Bounds on the charge gap of a C₁₂H₁₀ hydrocarbon with one square and one hexagon in the Hubbard model

The molecule is C₁₂H₁₀, with the SMILES C=C1C=CC(C2=CC=C2)=CC1=C. Its 12 carbons, numbered in that order, have one π orbital each, and the 13 bonds are 1–2–…–9, 10–11–12, 2–11, 5–10 and 6–9. The Hamiltonian is H = −Σ tᵢⱼhᵢⱼ + U Σ nᵢ↑nᵢ↓, where hᵢⱼ = Σσ (c†ᵢσ cⱼσ + h.c.) hops along a bond. The hopping tᵢⱼ is 1.1 on 1–2, 3–4, 5–10 and 11–12, 0.9 on 2–3, 2–11, 4–5, 5–6 and 10–11, and 1 on the other bonds, with U = 6.

E(N) is the lowest energy of this finite lattice model with N π electrons and any spin. We bound Δ = E(13) + E(11) − 2E(12), the model's ionization energy less its electron affinity.

Bounds are rounded outwards (lower ones down, upper ones up). Differences and percentages come from the printed numbers.

The Hückel levels are ±2.3058, ±2.0006, ±1.3319, ±1.2536, ±0.4747 and 0 (twice), so 12 free electrons leave an open shell, with two in the two orbitals at 0. The graph is bipartite, so particle–hole symmetry gives E(13) = E(11) + 6.

energy | N = 11 | N = 12 | N = 13 | second difference
free electrons | −14.7332 | −14.7332 | −14.7332 | 0.0000
least interaction energy | 0 | 0 | 6 | 6
best determinant found (upper bounds) | −5.057 | −4.114 | 0.944 | 4.115
Lanczos vector (upper bounds) | −6.735 | −5.352 | −0.735 | 3.234

The Lanczos vectors have spins 1/2, 0 and 1/2. To prove Δ > 0, lower bounds on E(11) and E(13) must add up to more than 2×(−5.352) = −10.704. For each N we minimize ⟨H⟩ over moments for which ⟨A†B⟩ is a positive semidefinite matrix and ⟨A†(Σnᵢ − N)⟩ = 0, averaging over the symmetry (7↔9), and verify the dual solution in interval arithmetic. For N = 11 and 13 every multiplet has a member with total Sᶻ = ½, so that is fixed too. Rung 0 draws A and B from 1, cᵢσ, nᵢ, nᵢ↑nᵢ↓, cᵢ↑cᵢ↓ and the spins Sᵢ, and each later rung adds a family, all together with adjoints, spin-rotated images and i ↔ j.

rung | added | most moments | seconds | E(11) ≥ | E(12) ≥ | E(13) ≥ | Δ ≥ | Δ ≤
0 | – | 758 | 1.4 | −14.734 | −14.734 | −8.734 | −12.764 | 21.998
1 | nᵢ↓cᵢ↑ on the 12 atoms | 1092 | 1.9 | −8.489 | −6.571 | −2.489 | −0.274 | 5.672
2 | Sᶻᵢcⱼ↑ + S⁻ᵢcⱼ↓ on the 13 bonds | 2376 | 15 | −7.602 | −5.820 | −1.602 | 1.500 | 4.170
3 | c†ᵢσ cⱼσ′ and cᵢσ cⱼσ′ on the 13 bonds | 4120 | 63 | −7.528 | −5.708 | −1.528 | 1.648 | 3.946

Rung 2 is the first to prove Δ > 0. By the last, 12 electrons are favoured over both 11 and 13 for every chemical potential between −5.352 + 7.528 = 2.176 and −1.528 + 5.352 = 3.824. Rung 3 shows that the determinants' 4.115 is too high. The last brackets on the three energies are 0.793, 0.356 and 0.793 wide, which makes that on Δ 2.298 wide, or 71% of the trial states' |Δ|.

Rung 2 gives these bounds when it is told less about the sector.

rung 2 with | E(11) ≥ | E(12) ≥ | E(13) ≥ | Δ ≥ | Δ ≤
no condition on Sᶻ | −7.638 | −5.820 | −1.638 | 1.428 | 4.170
only ⟨Σnᵢ⟩ = N | −7.638 | −5.820 | −1.638 | 1.428 | 4.170

These are some of the last rung's uncertified moments, with the symmetry-averaged trial states' in brackets.

moment | N = 11 | N = 12 | N = 13
⟨n₁⟩ | 0.951 (0.936) | 1.000 (1.000) | 1.049 (1.065)
⟨n₂⟩ | 0.905 (0.903) | 1.000 (1.000) | 1.095 (1.097)
⟨n₃⟩ | 0.922 (0.913) | 1.000 (1.000) | 1.078 (1.087)
⟨n₄⟩ | 0.922 (0.907) | 1.000 (1.000) | 1.078 (1.093)
⟨n₅⟩ | 0.879 (0.834) | 1.000 (1.000) | 1.121 (1.166)
⟨n₆⟩ | 0.889 (0.912) | 1.000 (1.000) | 1.111 (1.088)
⟨n₇⟩ | 0.928 (0.978) | 1.000 (1.000) | 1.072 (1.022)
Σ⟨nᵢ↑nᵢ↓⟩ | 0.522 (0.580) | 0.700 (0.698) | 1.522 (1.580)

For other values of U rung 2 gives:

U | E(11) | E(12) | E(13) | Δ ≥ | trial Δ | Δ ≤
1 | [−12.644, −12.509] | [−12.295, −12.176] | [−11.644, −11.509] | 0.064 | 0.334 | 0.572
2 | [−11.057, −10.709] | [−10.336, −10.095] | [−9.057, −8.709] | 0.076 | 0.772 | 1.254
4 | [−8.916, −8.220] | [−7.570, −7.146] | [−4.916, −4.220] | 0.460 | 1.852 | 2.700
8 | [−6.739, −5.793] | [−4.669, −4.225] | [1.261, 2.207] | 2.972 | 4.864 | 5.752
16 | [−5.131, −4.112] | [−2.530, −2.239] | [10.869, 11.888] | 10.216 | 12.254 | 12.836